Bounds on the width of the lowest band of a planar rotor in the potential 2 cos φ + 3 cos 2φ

A planar rotor has H = (n − g)² + V in units of its rotational constant, with V = 2 cos φ + 3 cos 2φ and n = −i d/dφ on functions of period 2π. A flux of g quanta threads its ring. V has local minima of −3.17 at φ ≈ ±1.74; a local maximum of 1.00 at φ = π; a local maximum of 5.00 at φ = 0. Bound the width of the lowest band, Δ, which is the ground energy at g = ½ minus that at g = 0.

Bounds, including derived ones, are rounded outwards (lower ones down, upper ones up). The relative width of Δ's interval comes from the printed numbers.

Gauging g away makes ψ periodic at g = 0 and antiperiodic at g = ½. Let E₀ be the lowest periodic level, and E₊ and E₋ the lowest even and odd antiperiodic ones, so that Δ = min(E₊, E₋) − E₀. In z = cos φ, V = 6z² + 2z − 3. Each of these states has the sign of a known function G, so μₜ = ∫zᵗ Gψ dφ are moments of a positive measure (Handy and Bessis). Write (H − E)Gh = GR, with primes for d/dz. Then ∫GRψ = 0 for h = zᵗ is their recursion, and their Hankel minors are nonnegative.
For E₀, with G = 1 and μ₀ = 1:
  R = (z² − 1)h″ + zh′ + (6z² + 2z − 3 − E)h
  6μₜ₊₂ + 2μₜ₊₁ + [(t² − 3) − E]μₜ − t(t − 1)μₜ₋₂ = 0
  μ₂ = (3 + E − 2μ₁)/6
  μ₃ = (−3 − E + 8μ₁ + 3Eμ₁)/18
  μ₄ = (33 + 8E + 3E² − 10μ₁ − 12Eμ₁)/108
  μ₂ − μ₁² = (3 + E − 2μ₁ − 6μ₁²)/6 ≥ 0
For E₊, with G = cos(φ/2) and μ₀ = 1:
  R = (z² − 1)h″ + (2z − 1)h′ + (6z² + 2z − 2.75 − E)h
  6μₜ₊₂ + 2μₜ₊₁ + [0.25(4t² + 4t − 11) − E]μₜ − tμₜ₋₁ − t(t − 1)μₜ₋₂ = 0
  μ₂ = (11 + 4E − 8μ₁)/24
  μ₃ = (1 − 4E + 17μ₁ + 12Eμ₁)/72
  μ₄ = (139 + 8E + 48E² + 752μ₁ − 192Eμ₁)/1728
  μ₂ − μ₁² = (11 + 4E − 8μ₁ − 24μ₁²)/24 ≥ 0
For E₋, with G = sin(φ/2) and μ₀ = 1:
  R = (z² − 1)h″ + (2z + 1)h′ + (6z² + 2z − 2.75 − E)h
  6μₜ₊₂ + 2μₜ₊₁ + [0.25(4t² + 4t − 11) − E]μₜ + tμₜ₋₁ − t(t − 1)μₜ₋₂ = 0
  μ₂ = (11 + 4E − 8μ₁)/24
  μ₃ = (−23 − 4E + 17μ₁ + 12Eμ₁)/72
  μ₄ = (331 + 8E + 48E² − 400μ₁ − 192Eμ₁)/1728
  μ₂ − μ₁² = (11 + 4E − 8μ₁ − 24μ₁²)/24 ≥ 0

An h with R > 0 contradicts this, and so excludes E. For G = 1 and E = −1.2265,
  h = z⁸ + 5z⁷ − 15z⁶ − 46z⁵ + 113.4z⁴ + 183.8z³ − 406.6z² − 241.5z + 458.47
  h′ = 8z⁷ + 35z⁶ − 90z⁵ − 230z⁴ + 453.6z³ + 551.4z² − 813.2z − 241.5
  h″ = 56z⁶ + 210z⁵ − 450z⁴ − 920z³ + 1360.8z² + 1102.8z − 813.2
  R = 6z¹⁰ + 32z⁹ − 17.7735z⁸ − 69.8675z⁷ + 19.0025z⁶ + 51.181z⁵ − 8.7149z⁴ − 13.9693z³ + 1.7251z² + 0.94025z + 0.103455
R is positive for −1 < z < 1, with minimum 0.037 at z ≈ −0.123. As h > 0 too, the local energy E + R/h exceeds E, and E₀ > −1.2265 (Barta).
For G = 1 and E = −1.2252,
  h = −z⁸ − 5z⁷ + 15z⁶ + 46z⁵ − 113z⁴ − 183.2z³ + 405z² + 240.57z − 456.5
  h′ = −8z⁷ − 35z⁶ + 90z⁵ + 230z⁴ − 452z³ − 549.6z² + 810z + 240.57
  h″ = −56z⁶ − 210z⁵ + 450z⁴ + 920z³ − 1356z² − 1099.2z + 810
  R = −6z¹⁰ − 32z⁹ + 17.7748z⁸ + 69.874z⁷ − 16.622z⁶ − 46.8408z⁵ + 6.1524z⁴ + 9.76336z³ − 0.654z² − 0.193636z + 0.1962
R is positive for −1 < z < 1, with minimum 0.018 at z ≈ −0.405. Here h < 0, so the local energy E + R/h is below E, and E₀ < −1.2252.
For G = sin(φ/2) and E = −1.2076,
  h = −z⁶ − 0.6z⁵ + 8.4z⁴ + 2.5z³ − 31.6z² − 1.94z + 39.69
  h′ = −6z⁵ − 3z⁴ + 33.6z³ + 7.5z² − 63.2z − 1.94
  h″ = −30z⁴ − 12z³ + 100.8z² + 15z − 63.2
  R = −6z⁸ − 5.6z⁷ + 8.7424z⁶ + 8.72544z⁵ − 2.55616z⁴ − 3.096z³ + 0.09984z² + 0.292256z + 0.042144
R is positive for −1 < z < 1, with minimum 0.0061 at z ≈ −0.208. Also h > 0, so E₋ > −1.2076.
For G = sin(φ/2) and E = −1.205,
  h = z⁶ + 0.64z⁵ − 8z⁴ − 2.4z³ + 30.15z² + 1.9z − 37.807
  h′ = 6z⁵ + 3.2z⁴ − 32z³ − 7.2z² + 60.3z + 1.9
  h″ = 30z⁴ + 12.8z³ − 96z² − 14.4z + 60.3
  R = 6z⁸ + 5.84z⁷ − 6.265z⁶ − 6.1888z⁵ + 1.66z⁴ + 1.808z³ + 0.07625z² − 0.0495z + 0.011815
R is positive for −1 < z < 1, with minimum 0.0026 at z ≈ −0.414. Here h < 0, so the local energy E + R/h is below E, and E₋ < −1.205.
Together these prove 0.0176 < E₋ − E₀ < 0.0215. The table has the best bounds found as more moments are used, each with an exactly checked h. Diagonalization guides the search for E.

moments up to | E₀ | E₊ | E₋ | Δ | seconds
z⁴ | [−1.90, 0.33] | [−1.86, 1.26] | [−1.65, −0.71] | ≤ 1.19 | 0.1
z⁶ | [−1.34, −1.07] | [−1.07, −0.79] | [−1.232, −1.175] | ≤ 0.165 | 0.1
z⁸ | [−1.235, −1.217] | [−0.926, −0.912] | [−1.2072, −1.2054] | [0.0098, 0.0296] | 0.1
z¹⁰ | [−1.22614, −1.22558] | [−0.92002, −0.91969] | [−1.206204, −1.206159] | [0.019376, 0.019981] | 0.2
z¹² | [−1.225866, −1.225855] | [−0.9198429, −0.9198378] | [−1.2061861, −1.20618515] | [0.0196689, 0.0196809] | 0.2

The last interval for Δ has a width of 6.1×10⁻⁴ times its midpoint. At g = ½ the ground state is odd about φ = 0 in this gauge, and the first excitation energy lies in [0.28634225, 0.28634830].

The same method gives Δ as the moment of inertia is scaled, with V and the unit of energy kept.

factor | Δ
0.5 | [0.113320, 0.113392]
1 | [0.0196689, 0.0196809]
2 | [0.001582326, 0.001582387]
3 | [0.000213856, 0.000213936]